The hyperfine ground state of a donor with 43 nuclei

A spin 1/2, S₁, has H = Σ A S₁·I (model values, MHz) with 1 × ⁷⁵As (I = 3/2, A = 24), 2 × ²⁹Si (I = 1/2, A = 20), 4 × ²⁹Si (I = 1/2, A = 12), 6 × ²⁹Si (I = 1/2, A = 8), 6 × ²⁹Si (I = 1/2, A = 6), 12 × ²⁹Si (I = 1/2, A = 4) and 12 × ²⁹Si (I = 1/2, A = 1). Bound the lowest energy E₀.

Bounds are rounded outwards (lower ones down, upper ones up), term by term in the sums for δ. Errors come from the printed bounds.

E₀ is at least the sum of the minima of H's parts, and for spins a ≤ b a dot product lies between −a(b+1) and ab. Nucleus by nucleus, E₀ ≥ −24×(1/2)×(3/2 + 1) − 2×20×(1/2)×(1/2 + 1) − 4×12×(1/2)×(1/2 + 1) − 6×8×(1/2)×(1/2 + 1) − 6×6×(1/2)×(1/2 + 1) − 12×4×(1/2)×(1/2 + 1) − 12×1×(1/2)×(1/2 + 1) = −204.

Call the groups' total spins S₂ to S₈. A star of bonds has no sign problem, so by Perron–Frobenius the ground state has each at its largest size, K = 3/2 for S₂, 2×1/2 = 1 for S₃, 4×1/2 = 2 for S₄, 6×1/2 = 3 for S₅, 6×1/2 = 3 for S₆, 12×1/2 = 6 for S₇ and 12×1/2 = 6 for S₈. Lieb–Mattis gives its total spin, S = |3/2 + 1 + 2 + 3 + 3 + 6 + 6 − 1/2| = 22. The collinear state gives E₀ ≤ −(1/2)×(24×3/2 + 20×1 + 12×2 + 8×3 + 6×3 + 4×6 + 1×6) = −76, and group by group E₀ ≥ −24×(1/2)×(3/2 + 1) − 20×(1/2)×(1 + 1) − 12×(1/2)×(2 + 1) − 8×(1/2)×(3 + 1) − 6×(1/2)×(3 + 1) − 4×(1/2)×(6 + 1) − 1×(1/2)×(6 + 1) = −113.5.

Slice the couplings into nested layers, each with one coupling to a sum of spins S(…):
  4 S₁·S₂ ≥ −4×(1/2)×(3/2 + 1) = −5
  8 S₁·S(2,3) ≥ −8×(1/2)×(5/2 + 1) = −14
  4 S₁·S(2,3,4) ≥ −4×(1/2)×(9/2 + 1) = −11
  2 S₁·S(2,3,4,5) ≥ −2×(1/2)×(15/2 + 1) = −8.5
  2 S₁·S(2…6) ≥ −2×(1/2)×(21/2 + 1) = −11.5
  3 S₁·S(2…7) ≥ −3×(1/2)×(33/2 + 1) = −26.25
  S₁·S(2…8) ≥ −1×(1/2)×(45/2 + 1) = −11.75
So E₀ ≥ −88.

For spin 1/2 and A > 0 the ground state has every group up and the central spin down, mixed with single flip-flops. Its energy is −ΣAK/2 − δ, where the secular equation reads δ = Σ A²K/(2ΣAK + 2δ − A). Here 2ΣAK = 304 and A²K = 24²×3/2 = 864, 20²×1 = 400, 12²×2 = 288, 8²×3 = 192, 6²×3 = 108, 4²×6 = 96, 1²×6 = 6. The right side falls with δ, so upper and lower bounds alternate, starting from half the largest A:
  δ ≤ 12 gives δ ≥ 864/304 + 400/308 + 288/316 + 192/320 + 108/322 + 96/324 + 6/327 ≥ 2.842 + 1.298 + 0.911 + 0.6 + 0.335 + 0.296 + 0.018 = 6.3
  δ ≥ 6.3 gives δ ≤ 864/292.6 + 400/296.6 + 288/304.6 + 192/308.6 + 108/310.6 + 96/312.6 + 6/315.6 ≤ 2.953 + 1.349 + 0.946 + 0.623 + 0.348 + 0.308 + 0.02 = 6.547
  δ ≤ 6.547 gives δ ≥ 864/293.094 + 400/297.094 + 288/305.094 + 192/309.094 + 108/311.094 + 96/313.094 + 6/316.094 ≥ 2.9478 + 1.3463 + 0.9439 + 0.6211 + 0.3471 + 0.3066 + 0.0189 = 6.5317
  δ ≥ 6.5317 gives δ ≤ 864/293.0634 + 400/297.0634 + 288/305.0634 + 192/309.0634 + 108/311.0634 + 96/313.0634 + 6/316.0634 ≤ 2.9482 + 1.3466 + 0.9441 + 0.6213 + 0.3472 + 0.3067 + 0.019 = 6.5331
So E₀ ≥ −(304/4 + 6.5331) = −82.5331, and E₀ ≤ −82.5317.

From above, couple spins of sizes a and b to c (a ⊗ b → c), step by step. In a coupled state Sᵢ acts as gᵢS(X) (projection theorem), with g = 1 at first. Joining X to Y adds the energy G times the product S(X)·S(Y), where G = Σ A gᵢgⱼ over the bonds between them:
  Align S(2…6) to 21/2: g = 2/21 for spin 1, 1/7 for spin 3/2, 4/21 for spin 2 and 2/7 for spin 3.
  Align S(7,8) to 12: g = 1/2.
  S₁ with S(2…6), 1/2 ⊗ 21/2 → 10: product (110 − 0.75 − 120.75)/2 = −5.75, G = 24×(1/7) + 20×(2/21) + 12×(4/21) + 8×(2/7) + 6×(2/7) = 244/21, energy −1403/21; g scales by (0.75 − 5.75)/110 = −1/22 and 23/22.
  S(1…6) with S(7,8), 10 ⊗ 12 → 22: product (506 − 110 − 156)/2 = 120, G = 4×(−1/22)×(1/2) + 1×(−1/22)×(1/2) = −5/44, energy −150/11.
So E₀ ≤ −1403/21 − 150/11 < −80.445, with S = 22.

Diagonalizing 8 states certifies −82.5328 ≤ E₀ ≤ −82.5327 MHz. Measured from the upper end, and relative to the 6.5327 that it gains below the collinear state, the errors are 1859% for nuclei, 474% for groups, 84% for layers, <0.01% for δ's lower bound on E₀ and 32% for the coupled state. At total Sᶻ = 22, ⟨Sᶻ⟩ ≈ −0.458 for S₁, 1.481 for S₂, 0.991 for S₃, 1.994 for S₄, 2.996 for S₅, 2.998 for S₆, 5.998 for S₇ and 6.000 for S₈.